Cluster expansion of a lattice gas on the rectangular lattice: how to share the energy among clusters

The infinite rectangular lattice consists of the integer points (x, y), with metric R² = x² + 2y². Each site has an occupation n = 0 or 1, and H = Σ V nᵢnⱼ + Σ W nᵢnⱼnₖ + Σ Y nᵢnⱼnₖnₗ − Σ μ nᵢ, counting each pair once, with couplings labelled by symmetry class. W acts on every image of the right triangle (0,0), (1,0), (0,1) (4 per site). Y acts on every image of the rectangle (0,0), (1,0), (0,1), (1,1) (1 per site).

class | R² | example | pairs per site
1 | 1 | (0,0) to (1,0) | 1
2 | 2 | (0,0) to (0,1) | 1
5 | 6 | (0,0) to (2,1) | 2

Bound the ground-state energy per site, E₀, for (V₁, V₂, V₅, W, Y, μ) = (6, 1, 1, 1, −1, 17), (5, 3, −1, −1, −1, 1) and (4, 1, −1, 1, −1, 11).

With spatial averages θ = ⟨n⟩, P = ⟨nᵢnⱼ⟩, T = ⟨nᵢnⱼnₖ⟩ and U = ⟨nᵢnⱼnₖnₗ⟩, the energy per site is E = V₁P₁ + V₂P₂ + 2V₅P₅ + 4WT + YU − μθ. If a cluster's energy ε averages to E over its symmetry images, then E₀ ≥ min ε. Equal shares divide each coefficient by the number of such terms in the cluster. Optimized shares, from a linear program, move weight between terms that are congruent under the lattice's symmetries. Consistent marginals also allow differences of congruent products that are not in H, which average to zero too. Every bound is checked exactly on all states. The clusters need not be nested, and a site's letter also stands for its value.

sites | cluster | terms in θ, P₁, P₂, P₅, T, U | states up to symmetry
6 | a (0,0), b (1,0), c (2,0), d (0,1), e (1,1), f (2,1) | 6, 4, 3, 2, 8, 2 | 24
8 | a (−1,0), b (0,0), c (1,0), d (2,0), e (−1,1), f (0,1), g (1,1), k (2,1) | 8, 6, 4, 4, 12, 3 | 76
9 | a (0,0), b (1,0), c (2,0), d (0,1), e (1,1), f (2,1), g (0,2), k (1,2), l (2,2) | 9, 6, 6, 4, 16, 4 | 168
12 | a (0,−1), b (1,−1), c (2,−1), d (0,0), e (1,0), f (2,0), g (0,1), k (1,1), l (2,1), m (0,2), o (1,2), p (2,2) | 12, 8, 9, 6, 24, 6 | 1120

The 6-site cluster can be checked by hand. The table below lists its states up to symmetry, with their sums of the terms in θ, P₁, P₂, P₅, T, U, and their energies.
For (6, 1, 1, 1, −1, 17), equal shares for (θ, P₁, P₂, P₅, T, U) are (−17/6, 3/2, 1/3, 1, 1/2, −1/2), which gives ε₁ ≥ −26/3. Adding (1/12)(ad + cf) − (1/6)be, which averages to 0, gives ε₁′ ≥ −17/2.
For (5, 3, −1, −1, −1, 1), equal shares are (−1/6, 5/4, 1, −1, −1/2, −1/2), which gives ε₂ ≥ −4/3. Adding (7/24)(a + c + d + f) − (7/12)(b + e), which averages to 0, gives ε₂′ ≥ −3/4.
For (4, 1, −1, 1, −1, 11), equal shares are (−11/6, 1, 1/3, −1, 1/2, −1/2), which gives ε₃ ≥ −26/3. Adding (7/12)(a + c + d + f) − (7/6)(b + e) + (1/24)(ad + cf) − (1/12)be, which averages to 0, gives ε₃′ ≥ −25/4.

abcdef | sums of its terms | 6ε₁ | 12ε₁′ | 12ε₂ | 8ε₂′ | 6ε₃ | 8ε₃′
000000 | 0, 0, 0, 0, 0, 0 | 0 | 0 | 0 | 0 | 0 | 0
000001 | 1, 0, 0, 0, 0, 0 | −17 | −34 | −2 | 1 | −11 | −10
000010 | 1, 0, 0, 0, 0, 0 | −17 | −34 | −2 | −6 | −11 | −24
000011 | 2, 1, 0, 0, 0, 0 | −25 | −50 | 11 | 5 | −16 | −26
000101 | 2, 0, 0, 0, 0, 0 | −34 | −68 | −4 | 2 | −22 | −20
000111 | 3, 2, 0, 0, 0, 0 | −33 | −66 | 24 | 16 | −21 | −28
001001 | 2, 0, 1, 0, 0, 0 | −32 | −63 | 8 | 10 | −20 | −17
001010 | 2, 0, 0, 0, 0, 0 | −34 | −68 | −4 | −5 | −22 | −34
001011 | 3, 1, 1, 0, 1, 0 | −37 | −73 | 15 | 10 | −22 | −29
001100 | 2, 0, 0, 1, 0, 0 | −28 | −56 | −16 | −6 | −28 | −28
001101 | 3, 0, 1, 1, 0, 0 | −43 | −85 | −6 | 3 | −37 | −35
001110 | 3, 1, 0, 1, 0, 0 | −36 | −72 | −3 | −2 | −33 | −44
001111 | 4, 2, 1, 1, 1, 0 | −39 | −77 | 16 | 13 | −33 | −39
010010 | 2, 0, 1, 0, 0, 0 | −32 | −66 | 8 | −4 | −20 | −46
010011 | 3, 1, 1, 0, 1, 0 | −37 | −76 | 15 | 3 | −22 | −44
010101 | 3, 0, 0, 0, 0, 0 | −51 | −102 | −6 | −4 | −33 | −44
010111 | 4, 2, 1, 0, 2, 0 | −42 | −86 | 22 | 10 | −24 | −42
011011 | 4, 2, 2, 0, 4, 1 | −37 | −75 | 16 | 6 | −19 | −35
011101 | 4, 1, 1, 1, 1, 0 | −48 | −95 | 1 | 3 | −39 | −47
011110 | 4, 2, 1, 1, 2, 0 | −36 | −74 | 10 | 2 | −30 | −50
011111 | 5, 3, 2, 1, 5, 1 | −36 | −73 | 11 | 5 | −27 | −41
101101 | 4, 0, 2, 2, 0, 0 | −52 | −102 | −8 | 4 | −52 | −50
101111 | 5, 2, 2, 2, 2, 0 | −45 | −88 | 8 | 10 | −45 | −50
111111 | 6, 4, 3, 2, 8, 2 | −30 | −60 | 0 | 0 | −30 | −40

For (6, 1, 1, 1, −1, 17), take particles only where x + y ≡ 0 mod 2 (2-site cell). Its moments (θ, P₁, P₂, P₅, T, U) are (1/2, 0, 0, 0, 0, 0), so E₀ ≤ −17/2. The table gives a lowest state of each cluster under equal shares, and its lower bounds. Gaps, in brackets, are relative to the ordering energy (a uniformly random configuration’s energy minus this one’s), −93/16 + 17/2 = 43/16. Consistent marginals gain nothing over optimized shares on these clusters.

sites | lowest state | equal | optimized
6 | 101101 | −26/3 (6.2%) | −17/2
8 | 10111101 | −103/12 (3.1%) | −17/2
9 | 101010101 | −85/9 (35%) | −17/2
12 | 101010101101 | −325/36 (20%) | −17/2

So E₀ = −17/2. On 6 sites equal shares pick 101101, which, averaged over the cluster's symmetries, gives ⟨be⟩ = 0 but ⟨ad⟩ = 1, although these are congruent.

For (5, 3, −1, −1, −1, 1), take particles only where x + 2y ≡ 0 mod 4 (4-site cell). Its moments are (1/4, 0, 0, 1/4, 0, 0), so E₀ ≤ −3/4. Gaps, in brackets, are relative to the ordering energy, 7/16 + 3/4 = 19/16. Consistent marginals gain nothing over optimized shares on these clusters.

sites | lowest state | equal | optimized
6 | 001100 | −4/3 (49%) | −3/4
8 | 00101001 | −7/8 (11%) | −3/4
9 | 001100001 | −4/3 (49%) | −3/4
12 | 001100001100 | −4/3 (49%) | −3/4

So E₀ = −3/4. On 6 sites equal shares pick 001100, which gives ⟨b⟩ = 0 but ⟨a⟩ = 1/2.

For (4, 1, −1, 1, −1, 11), take vacancies only where x + 2y ≡ 0 mod 4 (4-site cell). Its moments are (3/4, 1/2, 1/2, 3/4, 1/4, 0), so E₀ ≤ −25/4. Gaps, in brackets, are relative to the ordering energy, −69/16 + 25/4 = 31/16. Consistent marginals gain nothing over optimized shares on these clusters.

sites | lowest state | equal | optimized
6 | 101101 | −26/3 (125%) | −25/4
8 | 10111101 | −27/4 (26%) | −25/4
9 | 101101101 | −26/3 (125%) | −25/4
12 | 101101101101 | −26/3 (125%) | −25/4

So E₀ = −25/4.

The linear programs for the two largest clusters took 0.09 s on 9 sites and 0.7 s on 12 sites.